One electron on the bare nuclei of CH₃ClFN (SMILES NC(F)Cl)

The 7 nuclei of CH₃ClFN are fixed by this idealized Z-matrix, in bohr and degrees:
N1
C2 N1 2.7
F3 C2 2.55 N1 107
Cl4 C2 3.3 N1 107 F3 −120
H5 N1 1.9 C2 106 F3 65
H6 N1 1.9 C2 106 F3 −45
H7 C2 2.05 N1 113 H5 −175
One nonrelativistic electron in ℝ³ has H = −½Δ − Σ Zᵢ/rᵢ in atomic units. We enclose the deepest levels of this ion, CH₃ClFN⁴¹⁺.

Bounds are rounded outwards (lower ones down, upper ones up). Percentages come from the printed numbers.

Near a nucleus Z, the other 6 attract by Φ + U₁ + U₂ + …, where the multipole Uₗ has the angular mean square (Mₗrˡ)²/(2l+1), so M₁ is the field. Its 1s level should be near e = −Z²/2 − Φ. Distances are shown rounded, but all sums use them unrounded.
F3: Φ = 7/4.22 + 6/2.55 + 17/4.86 + 1/4.61 + 1/4.33 + 1/3.76 ≈ 8.221, so e ≈ −48.721. The fields, 0.92 from C2, 0.72 from Cl4, 0.39 from N1, 0.071 from H7 and 2 more, combine to M₁ = 1.95; M₂ = 0.486 and M₃ = 0.145.
Cl4: Φ = 7/4.84 + 6/3.3 + 9/4.86 + 1/4.92 + 1/6.48 + 1/4.42 ≈ 5.700, so e ≈ −150.200. The fields, 0.55 from C2, 0.38 from F3, 0.30 from N1, 0.051 from H7 and 2 more, combine to M₁ = 1.25; M₂ = 0.271 and M₃ = 0.062.

Cutting space into disjoint balls and their exterior, with Neumann conditions, lowers every level. For a nucleus alone in a ball of radius d, the slopes of hydrogen's regular s and p solutions at Zd give floors, in units of Z²: Cl (d = 0.9) has its first two levels above −0.501×289 and −0.126×289; F (d = 1.1) has its first two levels above −0.501×81 and −0.142×81; N (d = 0.7) has no level under −0.508×49; C (d = 0.7) has no level under −0.522×36; H (d = 0.5) has no level under −3.056. In Cl4's ball the others attract by at most Σ Z/(distance − 0.9) ≈ 7/3.94 + 6/2.4 + 9/3.96 + 1/4.02 + 1/5.58 + 1/3.52, which rounds up to 7.3. The exterior's potential is harmonic, so it is lowest on some ball's surface. For each ball, here are that attraction, the floors under its first two levels, and the floor under the potential on its surface.
ball | others | first | second | surface
N1 | 11.7 | −36.6 | – | −21.7
C2 | 16.4 | −35.2 | – | −25.0
F3 | 11.9 | −52.5 | −23.5 | −20.1
Cl4 | 7.3 | −152.1 | −43.8 | −26.2
H5 (the worst H) | 13.6 | −16.7 | – | −15.6
So at most 2 levels lie under ρ = −43.8, set by Cl4's second level, and the ground energy is at least −152.1, against −882 for the united atom. The balls tried give no ρ a full hartree above the 1s levels of C and N, so those aren't enclosed.

With that count, Temple's lower bound lies about σ²/(−43.8 − e) under the energy of a trial function with variance σ². A plain 1s has σ² ≈ M₁²/Z² + 9M₂²/2Z⁴ + 45M₃²/Z⁶. The factor 1 + Σ Uₗ(1/(lZ²) + r/((l+1)Z)), over l ≤ L, cancels those multipoles and gains about 9M₁²/4Z⁴ + 15M₂²/2Z⁶ + 525M₃²/8Z⁸.
F3: σ² ≈ 1.95²/81 + 0.486²/1458 + 0.145²/11810 ≈ 0.047, and with every remainder bounded it is at most 0.047, costing 0.047/4.92 = 0.0096. Polarizing gains 0.0013 + 3.3×10⁻⁶ + 3.2×10⁻⁸, and leaves σ² ≤ 0.00024, 1.6×10⁻⁵, 1.3×10⁻⁵ for L = 1, 2, 3.
Cl4: σ² ≈ 1.25²/289 + 0.271²/18560 + 0.062²/536390 ≈ 0.0054, and with every remainder bounded it is at most 0.0054, costing 0.0054/106 = 5.1×10⁻⁵. Polarizing gains 4.2×10⁻⁵ + 2.3×10⁻⁸ + 3.6×10⁻¹¹, and leaves σ² ≤ 4.3×10⁻⁶, 2.1×10⁻⁸, 1.3×10⁻⁸ for L = 1, 2, 3.

Lehmann's method treats the 2 functions together: if (H−λ)(H−ρ) is negative on the span of m of them, m levels lie between λ and ρ. Terms between sites are bounded by Cauchy–Schwarz. This and Ritz's upper bounds take 0.2 s of interval arithmetic. The table has each level's enclosure without polarization, its widths before rounding as L grows, and the best enclosure.
level | near | L=0 | widths at L=1, 2, 3 | best | width/Φ
1 | Cl4 | [−150.200255, −150.200203] | 4×10⁻⁸, 2×10⁻¹⁰, 1×10⁻¹⁰ | [−150.200245464, −150.200245463] | 2×10⁻⁸%
2 | F3 | [−48.7306, −48.7209] | 5×10⁻⁵, 3×10⁻⁶, 2×10⁻⁶ | [−48.722296, −48.722293] | 4×10⁻⁵%

To more digits F3's e is in [−48.7209880, −48.7209879], so level 2 lies between 0.00130 and 0.00131 below it. The balls' −152.1 was 1.3% too low.